The Hartree–Fock weight in chlorosilane, from energy moments

Chlorosilane, H₃SiCl, has Si–Cl in that order along the threefold axis z, and one H in the yz plane. It has Si–H = 1.49 Å, Si–Cl = 2.08 Å and ∠HSiCl = 109°. Ĥ is the Coulomb Hamiltonian of 14 electrons (20 more are frozen) in 9 orbitals: 7a₁² 8a₁² 3e⁴ 9a₁² 4e⁴ of Hartree–Fock (RHF) in cc-pVDZ, and the lowest 2 of the 4 virtual combinations closest to the STO-3G space. Its rounded integrals define a finite-basis problem, not the continuum one. Energies are in mEh, with totals counted from E(RHF) = −750.222 Eh. The Fock levels are 7a₁ −1095 (90% on Cl), 8a₁ −733 (50% on Si), 3e −527 (41% on H), 9a₁ −526 (67% on Cl), 4e −450 (71% on Cl), 10a₁ 288 (67% on Si) and 11a₁ 426 (54% on Si). Percentages are uncertified weights of orbitals on sets of like atoms and, below, of vectors in excitations i → a of the RHF determinant (only the largest are listed).

ψ is the lowest of 302 ¹A′ states (in Cs), with energy E₀. Bound w = |⟨Φ|ψ⟩|², for the RHF determinant Φ, from its Lanczos coefficients a_k (diagonal) and b_k, which encode its energy moments, and a sharp floor under the second level. Bounds are rounded outwards. Widths are taken from the printed bounds; other table entries, intermediate steps and diagnostics use unrounded values.

As exceptions, (V/D)², the share of the variance and the share of the slack come from the printed numbers.

The second ¹A′ level (90% 4e → 10a₁), rounded down, is β = 400. A verified Cholesky factorization of Ĥ − β plus a rank-one term proves that only ψ lies below it (this step needs the whole matrix, and is not timed below). So w is Φ's whole weight below 400. These are the heaviest excitations in ψ, each with the norm V and mean energy D of its part of ĤΦ, and the first-order weight (V/D)² (all uncertified):
excitation | coupling V | energy D | (V/D)² | weight in ψ
9a₁² → 10a₁² | 67 | 1119 | 0.0036 | 0.0035
3e 4e → 11a₁² | 49 | 1658 | 0.00087 | 0.0012
3e² → 11a₁² | 48 | 1506 | 0.0010 | 0.00096
8a₁² → 11a₁² | 50 | 1758 | 0.00081 | 0.00064
8a₁² → 10a₁² | 43 | 1540 | 0.00078 | 0.00063

Their V² make up 60% of the variance, b₁² = 150.01². With a₁ = 0, Cantelli's inequality gives w ≥ 400²/(400² + 150.01²) ≈ 0.876. Next, a₂ = 1555.26, so the Ritz values are 777.63 ∓ √(777.63² + 150.01²) = −14.34 and 1569.60. As E₀ is below the first, averaging (Ĥ − 1569.60)² in Φ gives w ≤ (150.01² + 1569.60²)/1583.94² ≈ 0.991 (Gauss). For the other side, the pivots of the Lanczos matrix minus β start from d₁ = −400, with d₂ = 1555.26 − 400 + 150.01²/400 = 1211.5. Closing the chain with a* = β + b₂²/d₂ = 400 + 402.36²/1211.5 = 533.6 makes β an eigenvalue, with the levels −17.6, 400 and 1706.5 (Gauss–Radau) and the lowest eigenvector (1, −0.1173, 0.0856). No spectrum with these moments has less weight below β (Chebyshev–Markov–Stieltjes), so w ≥ 1/(1 + 0.1173² + 0.0856²) ≈ 0.979.

Repeating this for 7 steps (0.4 ms to find a_k and b_k), the lowest levels also enclose E₀ (Lehmann, Ritz). The last column uses the uncertified w = 0.98892:
k | a_k | b_k | d_k | a* | E₀ ≥ | E₀ ≤ | w ≥ | w ≤ | width/(1 − w)
1 | 0 | 150 | −400 | 344 | −56.3 | 0 | 0.876 | 1 | 11
2 | 1555 | 402 | 1212 | 534 | −17.6 | −14.3 | 0.979 | 0.991 | 1.1
3 | 1916 | 765 | 1383 | 823 | −15.63 | −15.13 | 0.9871 | 0.9895 | 0.22
4 | 2484 | 1112 | 1661 | 1144 | −15.37 | −15.25 | 0.98850 | 0.98915 | 0.059
5 | 2517 | 988 | 1372 | 1111 | −15.315 | −15.287 | 0.98881 | 0.98901 | 0.018
6 | 2114 | 944 | 1003 | 1289 | −15.3055 | −15.2979 | 0.988884 | 0.988946 | 0.0056
7 | 2652 | 1010 | 1363 | 1149 | −15.3026 | −15.3006 | 0.988908 | 0.988927 | 0.0017

At k = 3, 76% of the slack is in the lower bound, whose spectrum puts 0.0035 at 400. The true second level has no weight, and the heaviest excited levels have 0.0012 at 1078 (64% 9a₁² → 10a₁²), 0.0017 at 1265 (29% 3e 4e → 11a₁²) and 0.0017 at 1739 (69% 8a₁² → 11a₁²), uncertified. Lowering β to 192 or 68 would leave w ≥ 0.9823 or 0.954. Knowing E₀ = −15.30 would give Eckart's w ≥ 400/415.30 ≈ 0.963, and Gordon's w ≤ 1/(1 + (15.30/150.01)²) ≈ 0.990, and then [0.9874, 0.9891] at k = 2, [0.98870, 0.98897] at k = 3 and [0.988869, 0.988935] at k = 4.

Varying Si–Cl, with new orbitals each time:
Si–Cl | b₁ | a₂ | b₂ | β | w ≥ (Cantelli) | w at k = 2 | w later | heaviest excitation
1.80 Å | 146 | 1762 | 429 | 551 | 0.934 | [0.9875, 0.9933] | [0.99163, 0.99243] at k = 3 | 0.090% 8a₁ 9a₁ → 10a₁ 11a₁
2.08 Å | 150 | 1555 | 402 | 400 | 0.876 | [0.979, 0.991] | [0.9871, 0.9895] at k = 3 | 0.35% 9a₁² → 10a₁²
2.40 Å | 151 | 1376 | 456 | 262 | 0.749 | [0.951, 0.989] | [0.9803, 0.9835] at k = 4 | 0.88% 9a₁² → 10a₁²
2.80 Å | 150 | 1258 | 517 | 153 | 0.511 | [0.869, 0.987] | [0.9664, 0.9706] at k = 6 | 1.8% 9a₁² → 10a₁²
3.30 Å | 146 | 1206 | 549 | 80 | 0.230 | [0.682, 0.986] | [0.9392, 0.9437] at k = 8 | 3.1% 9a₁² → 10a₁²

So w falls at each step from 1.80 Å to 3.30 Å.